A four-state model of the spin population of P in triplet AlP, bounded by hand

AlP has a bond of 2.22 Å, with z pointing from Al to P. Take the Coulomb Hamiltonian Ĥ of 8 electrons (20 more are frozen) in 8 orbitals: 7σ² 8σ² 3π³ 9σ¹ of Hartree–Fock (ROHF) in cc-pVTZ, and the 3 virtual combinations closest to the STO-3G space. A is the spin population of P, n↑ − n↓ on that atom for the largest S_z. Atomic orbitals are the valence STO-3G functions, projected on the active orbitals and Löwdin-orthogonalized.

Keep only the ROHF determinant Φ and the normalized parts 8σ 3π → 9σ 4π of ĤΦ, 8σ → 9σ of AΦ and 8σ → 10σ of ĤΦ. In that order, rounding defines a finite model. With rows separated by semicolons, the energy above Φ's, in 0.01 Eh, is
H = [0, 6, 0, 7; 6, 50, −2, 7; 0, −2, 14, −3; 7, 7, −3, 71],
and A = 1.3953 + 0.01B, with
B = [0, 0, 34, −13; 0, −44, −18, 0; 34, −18, −19, −16; −13, 0, −16, −23].
Enclose ⟨B⟩ in the lowest eigenvector ψ of H, whose eigenvalue is E₀. Bounds are rounded outwards.

The bounds on s² and 2sΔ, and the second proof's energy U, are rounded up before they are used. Widths and the percentage come from the printed numbers.

Without its first row and column, H has Gershgorin discs that start at 50 − 2 − 7 = 41, 14 − 2 − 3 = 9 and 71 − 7 − 3 = 61. By interlacing, its second eigenvalue is at least β = 9. The discs of B give −87 ≤ B ≤ 49. A trial vector with mean energy U and variance σ² is within an angle of ψ whose sine s obeys s² ≤ σ²/(σ² + (β − U)²). If B has mean b and variance Δ² in it, splitting ψ along and across it gives b − 2sΔ − s²(b + 87) ≤ ⟨B⟩ ≤ b + 2sΔ + s²(49 − b).

Φ itself has U = b = 0, σ² = 6² + 7² = 85 and Δ² = 34² + 13² = 1325. So s² ≤ 85/(85 + 9²) ≈ 0.513, 2sΔ ≤ 52.2, and ⟨B⟩ lies in [−97, 78].

First-order perturbation theory gives (1, −6/50, 0/14, −7/71), and 20 times that rounds to v = (20, −2, 0, −2). Then v·v = 408, Hv = (−26, 6, 10, −16) and Bv = (26, 88, 748, −214), so U = −500/408 ≈ −1.22549, σ² = 1068/408 − U² ≈ 1.1158, b = 772/408 ≈ 1.892 and Δ² = 613720/408 − b² ≈ 1501. So s² ≤ 1.1158/(1.1158 + 10.225²) ≈ 0.0106, 2sΔ ≤ 7.98, and ⟨B⟩ lies in [−8, 11].

Correcting each entry but the first by its residual over H_ii − U gives (20, −2 − 3.5/51.2, −10/15.2, −2 + 18.5/72.2), and 5 times that rounds to v = (100, −10, −3, −9). Then v·v = 10190, Hv = (−123, 43, 5, 0) and Bv = (15, 494, 3781, −1045), so U = −12745/10190 ≈ −1.250736, σ² = 17003/10190 − U² ≈ 0.10426, b = −5378/10190 ≈ −0.528 and Δ² = 15632247/10190 − b² ≈ 1534. So s² ≤ 0.10426/(0.10426 + 10.251²) ≈ 0.000992, 2sΔ ≤ 2.47, and ⟨B⟩ lies in [−3.1, 2.0].

A second proof needs no gap. If H + λB − L is positive, its mean in ψ gives λ⟨B⟩ ≥ L − E₀ ≥ L − U, with U = −1.2507 from the last v. Each L is just under the lowest eigenvalue of H + λB, found numerically, at the best of 12 round λ of each sign. For λ = 0.005 and L = −1.2589 that matrix is [1.2589, 6, 0.17, 6.935; 6, 51.0389, −2.09, 7; 0.17, −2.09, 15.1639, −3.08; 6.935, 7, −3.08, 72.1439]. Eliminating from the last row up, exactly but shown rounded, leaves [0.59226, 5.32711, 0.46607; 5.32711, 50.3597, −1.79115; 0.46607, −1.79115, 15.03241], then [0.57781, 5.38264; 5.38264, 50.14628], and finally 0.57781 − 5.38264²/50.14628 ≈ 4×10⁻⁵. All pivots are positive, so ⟨B⟩ ≥ (−1.2589 + 1.2507)/0.005 = −1.64.

For λ = −0.005 and L = −1.2517 that matrix is [1.2517, 6, −0.17, 7.065; 6, 51.4717, −1.91, 7; −0.17, −1.91, 15.3467, −2.92; 7.065, 7, −2.92, 72.3667]. Eliminating from the last row up, exactly but shown rounded, leaves [0.56196, 5.31661, 0.11507; 5.31661, 50.79459, −1.62755; 0.11507, −1.62755, 15.22888], then [0.56109, 5.3289; 5.3289, 50.62065], and finally 0.56109 − 5.3289²/50.62065 ≈ 0.0001. All pivots are positive, so ⟨B⟩ ≤ (−1.2517 + 1.2507)/(−0.005) = 0.2.

The second proof's interval is 2.8 times narrower than the first proof's best. Together they put ⟨B⟩ in [−1.64, 0.2], and this model's ⟨A⟩ in [1.3789, 1.3973]. Diagonalization (uncertified) gives E₀ = −1.2529, a second eigenvalue of 13.8 against β = 9, and ⟨B⟩ = −0.724, of whose size the width is 254%. With all ³B₂ states of these orbitals, ⟨A⟩ would be 1.366; the bounds cover neither the truncation nor the rounding.